Lehmann's bounds on three ¹A₁ levels of BH₂⁵⁺ (equilateral triangle, R = 0.6 bohr)

Two electrons move in the continuum around fixed nuclei: B, H(1) and H(2) form an equilateral triangle of side R, where R = 0.6. In atomic units Ĥ = h₁ + h₂ + 1/r₁₂, with h = −∇²/2 − 5/r_B − 1/r_H(1) − 1/r_H(2). Energies omit the nuclear repulsion, 1/0.6 + 2·5/0.6 ≈ 18.333. The point group is C2v, with B at (0, 0, 0.15), H(1) at (0, 0.30, −0.37) and H(2) at (0, −0.30, −0.37). In the sector ¹A₁ (totally symmetric), the levels are E₀ ≤ E₁ ≤ …, with each multiplet counted once. Enclose the lowest few together.

Energy bounds are rounded outwards (lower ones and ρ down, upper ones up), and certified gaps are rounded up. Heights above E₀ and their percentages come from the printed bounds.

The states of h below −1.23 are counted by the eigenvalues above 1 of its Birman–Schwinger kernel. Expanding that in 1950 Sturmians, with a bound on the rest, shows that eigenvalue number 31 is at most 0.905, so there are only 30: 13×a₁ + 7×b₂ + 7×b₁ + 3×a₂. Gaussian orbitals |i⟩ approximate those, and 6×a₁ + 3×b₁ + 3×b₂ + a₂ more allow for correlation. Bounds on their residuals prove h ≥ Σ eᵢ|i⟩⟨i| − 1.23(1 − P), where P projects on all 43. These are the main ones used below, with their radius about the centre of charge, their mean inverse distance from each kind of centre (which shows where they sit) and their e:

orbital | √⟨r²⟩ | ⟨1/r_B⟩ | ⟨1/r_H(1)⟩ | e
1a₁ | 0.364 | 4.99 | 1.73 | −15.878
2a₁ | 0.781 | 1.73 | 1.97 | −6.536
3a₁ | 1.2 | 1.41 | 0.89 | −4.795
4a₁ | 1.8 | 0.79 | 0.85 | −2.831
5a₁ | 1.7 | 0.77 | 0.78 | −2.755
6a₁ | 1.7 | 0.75 | 0.73 | −2.653
7a₁ | 2.4 | 0.67 | 0.50 | −2.301

Without repulsion a configuration has its bare energy, the sum of its e. A state with an electron outside P is only known to lie above −15.878 − 1.23 = −17.108, a ceiling on every bound from these orbitals. Bazley's projection restores part of the repulsion: by Cauchy–Schwarz, 1/r₁₂ is at least the operator that is (Q r₁₂ Q)⁻¹ on a set Q of configurations and 0 elsewhere, so that replacement lowers every level.

Alone in Q, a configuration is lifted by 1/⟨r₁₂⟩, which is less than its true ⟨1/r₁₂⟩, while the others stay at their bare energies. The lowest few are:

sector | configuration | bare | ⟨r₁₂⟩ | bare + 1/⟨r₁₂⟩ | ⟨1/r₁₂⟩
¹A₁ | (1a₁)² | −15.878 − 15.878 = −31.756 | 0.4356 | −29.46 | 3.13
¹A₁ | 1a₁ 2a₁ | −15.878 − 6.536 = −22.414 | 0.7912 | −21.15 | 1.74
¹A₁ | 1a₁ 3a₁ | −15.878 − 4.795 = −20.673 | 1.058 | −19.73 | 1.33
¹A₁ | 1a₁ 4a₁ | −15.878 − 2.831 = −18.709 | 1.763 | −18.14 | 0.784
¹A₁ | 1a₁ 5a₁ | −15.878 − 2.755 = −18.633 | 1.588 | −18.00 | 0.772
¹A₁ | 1a₁ 6a₁ | −15.878 − 2.653 = −18.531 | 1.586 | −17.90 | 0.749
¹A₁ | 1a₁ 7a₁ | −15.878 − 2.301 = −18.179 | 2.221 | −17.73 | 0.640

That projection supplies a ρ ≤ Eₙ. Take the lowest n Ritz functions ψ of K correlated Gaussians, with upper bounds λ and residuals r = (Ĥ − λ)ψ. If their matrix of (Ĥ − x)(Ĥ − ρ) has k negative eigenvalues, then at least k levels lie between x and ρ, so Eₙ₋ₖ > x. That is Lehmann's bound. Even with half its kinetic energy, h is certified to stay above −29. So with T the electrons' kinetic energy and any s > 0, Ĥ + c ≥ (T + s)/2 for c = 58 + s/2. Dividing the product by Ĥ + c gives a weighted bound, in which (ρ + c)μ takes the place of ‖r‖² when x is near λ, for a certified μ ≥ 2⟨r|(T + s)⁻¹|r⟩. For comparison, "one by one" estimates the gap from applying that to single functions from the top down, each taking as its ρ the better of the result for the level above and Bazley's bound on it.

¹A₁ has 19·20/2 (a₁⊗a₁) + 10·11/2 (b₂⊗b₂) + 10·11/2 (b₁⊗b₁) + 4·5/2 (a₂⊗a₂) = 310 configurations. With Q made from the lowest orbitals:

orbitals | size of Q | E₀ ≥ | E₁ ≥ | E₂ ≥ | E₃ ≥
1 | 1 | −29.461 | −22.414 | −20.673 | −18.709
2 | 3 | −29.413 | −21.113 | −20.673 | −18.709
3 | 4 | −29.408 | −21.110 | −20.673 | −18.709
4 | 5 | −29.403 | −21.109 | −20.673 | −18.709
6 | 12 | −29.344 | −21.063 | −19.679 | −18.633
9 | 21 | −29.341 | −21.054 | −19.675 | −18.531
13 | 34 | −29.337 | −21.052 | −19.674 | −18.179
30 | 153 | −29.313 | −21.034 | −19.622 | −18.090
36 | 223 | −29.235 | −20.958 | −19.564 | −18.044
43 | 310 | −28.963 | −20.853 | −19.485 | −18.009

Take n = 3, ρ = −18.009, s = 20 and c = 68. In brackets is each Ritz value's gap to its weighted lower bound, with both rounded outwards:

K | λ₀ | λ₁ | λ₂ | seconds
12 | −28.691 (0.978) | −20.600 (6.476) | −19.307 (6.277) | 0.8
24 | −28.761 (0.166) | −20.737 (1.546) | −19.416 (1.808) | 1.6
48 | −28.775 (0.028) | −20.776 (0.185) | −19.445 (0.234) | 3.9
96 | −28.7773 (0.0031) | −20.780 (0.019) | −19.448 (0.027) | 12
192 | −28.77757 (0.00031) | −20.7813 (0.0024) | −19.4487 (0.0033) | 43
384 | −28.777599 (0.000041) | −20.78136 (0.00031) | −19.44882 (0.00046) | 180

At K = 384, the certified gaps compare with the estimates from the matrix's diagonal alone:

level | ‖r‖²/(ρ − λ) | unweighted gap | μ(ρ + c)/(ρ − λ) | weighted gap | one by one
E₀ | 2.75/10.768599 ≈ 0.26 | 0.26 | 8.64×10⁻⁶·49.991/10.768599 ≈ 4.0×10⁻⁵ | 0.000041 | 5.1×10⁻⁵
E₁ | 2.64/2.77236 ≈ 0.95 | 0.97 | 1.67×10⁻⁵·49.991/2.77236 ≈ 0.00030 | 0.00031 | 0.00061
E₂ | 2.81/1.43982 ≈ 2.0 | 2.0 | 1.31×10⁻⁵·49.991/1.43982 ≈ 0.00045 | 0.00046 | 0.00045

level | leading configurations (uncertified) | best enclosure | height above E₀
E₀ | (1a₁)² 99% | [−28.777640, −28.777599] | —
E₁ | 1a₁ 2a₁ 97% | [−20.78167, −20.78136] | [7.995929, 7.996280] (±0.0022%)
E₂ | 1a₁ 3a₁ 95% | [−19.44928, −19.44882] | [9.328319, 9.328820] (±0.0027%)